A ground-state bootstrap for a spin-½ chain with XIX, XZ and ZX terms

Each site n ∈ ℤ has a spin ½, with Pauli matrices Xₙ, Yₙ, Zₙ, and

H = Σₙ [−XₙXₙ₊₂ + 0.5 (XₙZₙ₊₁ + ZₙXₙ₊₁)].

Without a trial state, bound ⟨XₙZₙ₊₁⟩ and the energy per site, e, in every translation-invariant ground state.

Bounds are rounded outwards (lower ones down, upper ones up). Widths and percentages come from the printed bounds.

A ground state is stationary and no local operator A can lower its energy, so ⟨[H, A]⟩ = 0 and ⟨A†[H, A]⟩ ≥ 0. Here

[H, Xₙ] = 2i(0.5Xₙ₋₁Yₙ + 0.5YₙXₙ₊₁),
[H, Yₙ] = 2i(−0.5Xₙ₋₁Xₙ + 0.5Zₙ₋₁Zₙ − 0.5XₙXₙ₊₁ + 0.5ZₙZₙ₊₁ − Xₙ₋₂Zₙ − ZₙXₙ₊₂),
[H, Zₙ] = 2i(−0.5Zₙ₋₁Yₙ − 0.5YₙZₙ₊₁ + Xₙ₋₂Yₙ + YₙXₙ₊₂).

A semidefinite program over locally translation-invariant density matrices on four spins gives only ⟨XₙZₙ₊₁⟩ ≤ 0.708. Each line adds one equation, or the real part of one inequality, rescaled and with its strings translated to the origin. It was picked for its gain and brevity, from up to 12 violated ones tried at that step. Its value at the previous optimum and the program's new bound follow.
- A = X₂ − iX₁Y₂: ⟨2X₁Z₂ + Z₁X₂ − X₁X₃⟩ ≤ −1 (was 1.41), and now ⟨XₙZₙ₊₁⟩ ≤ 0.001.
- A = 2X₂ − iX₁Y₂: ⟨7X₁Z₂ + 5Z₁X₂⟩ ≤ −4 (was −0.004), and now ⟨XₙZₙ₊₁⟩ ≤ −0.076.
- A = Z₁ − X₂ + iY₁Z₂: ⟨5X₁Z₂ − 2Y₁Y₂ − 3Z₁X₂ − 12X₁X₃ + 2Z₁Z₃ − 4X₁Z₄⟩ ≤ −2 (was 3.01), and now ⟨XₙZₙ₊₁⟩ ≤ −0.088.
- A = Z₁ − 2X₂ + 2iX₁Y₂: ⟨17X₁Z₂ − 4Y₁Y₂ + 5Z₁X₂ − 12X₁X₃⟩ ≤ −8 (was −6.78), and now ⟨XₙZₙ₊₁⟩ ≤ −0.105.

Starting afresh from e ≤ 1.001:
- A = 2Y₁ + Y₂ − 2iZ₁Z₂: ⟨7X₁Z₂ + 6Y₁Y₂ + 3Z₁X₂ − 26X₁X₃ + 6Z₁Z₃ − 8X₁Z₄ − 4Z₁X₄⟩ ≤ −6 (was 26.31), and now e ≤ 0.289.
- A = 2X₂ − iX₁Y₂: ⟨7X₁Z₂ + 5Z₁X₂⟩ ≤ −4 (was 7.75), and now e ≤ −0.085.
- A = 2X₁ − 2iY₁X₂ − iZ₁Y₂: ⟨5X₁Z₂ − 4Y₁Y₂ + 27Z₁X₂ − 20X₁X₃ − 4Z₁Z₃ + 8X₁Z₄⟩ ≤ −8 (was 4.72), and now e ≤ −0.226.
The short conditions tried left ⟨XₙZₙ₊₁⟩ ≥ −0.708 almost or wholly unchanged.

The state may be averaged over complex conjugation and over the Pauli strings that commute with H, which settles many equations. With the remaining ones that fit the window (for single strings A within it), and the inequalities of all A on k adjacent spins, the bounds are as follows. Widths are those of e, relative to the estimate |e| ≈ 1.23444 from the trial state below.

spins | k | equations | ⟨XₙZₙ₊₁⟩ | e | width / |e| | time
3 | 1 | 0 | −0.708 to 0.501 | −1.367 to 0.001 | 111% | 0.06 s
4 | 2 | 0 | −0.708 to −0.155 | −1.367 to −0.362 | 81% | 0.1 s
5 | 3 | 8 | −0.615 to −0.313 | −1.286 to −0.658 | 51% | 0.3 s
6 | 4 | 24 | −0.588 to −0.415 | −1.286 to −0.789 | 40% | 6 s

A matrix-product state of bond dimension 32 has ⟨XₙZₙ₊₁⟩ = −0.4381 and proves e ≤ −1.23444. On six spins:

conditions | ⟨XₙZₙ₊₁⟩
equations only | −0.612 to 0.580
equations, k = 1 | −0.612 to 0.435
equations, k = 2 | −0.612 to −0.187
equations, k = 3 | −0.609 to −0.325
equations, k = 4 | −0.588 to −0.415
e ≤ −1.23444 only | −0.633 to −0.321
equations, k = 4, e ≤ −1.23444 | −0.535 to −0.420

The interval from commutators, of width 0.173, is 1.8 times narrower than the one from the trial energy, of width 0.312. On six spins positivity alone gives e ≥ −1.286, and commutators add nothing to these digits. Without a trial state, the best bounds are −0.588 ≤ ⟨XₙZₙ₊₁⟩ ≤ −0.415 and −1.286 ≤ e ≤ −0.789. They come from the first table's row for six spins. The programs' certificates are not printed.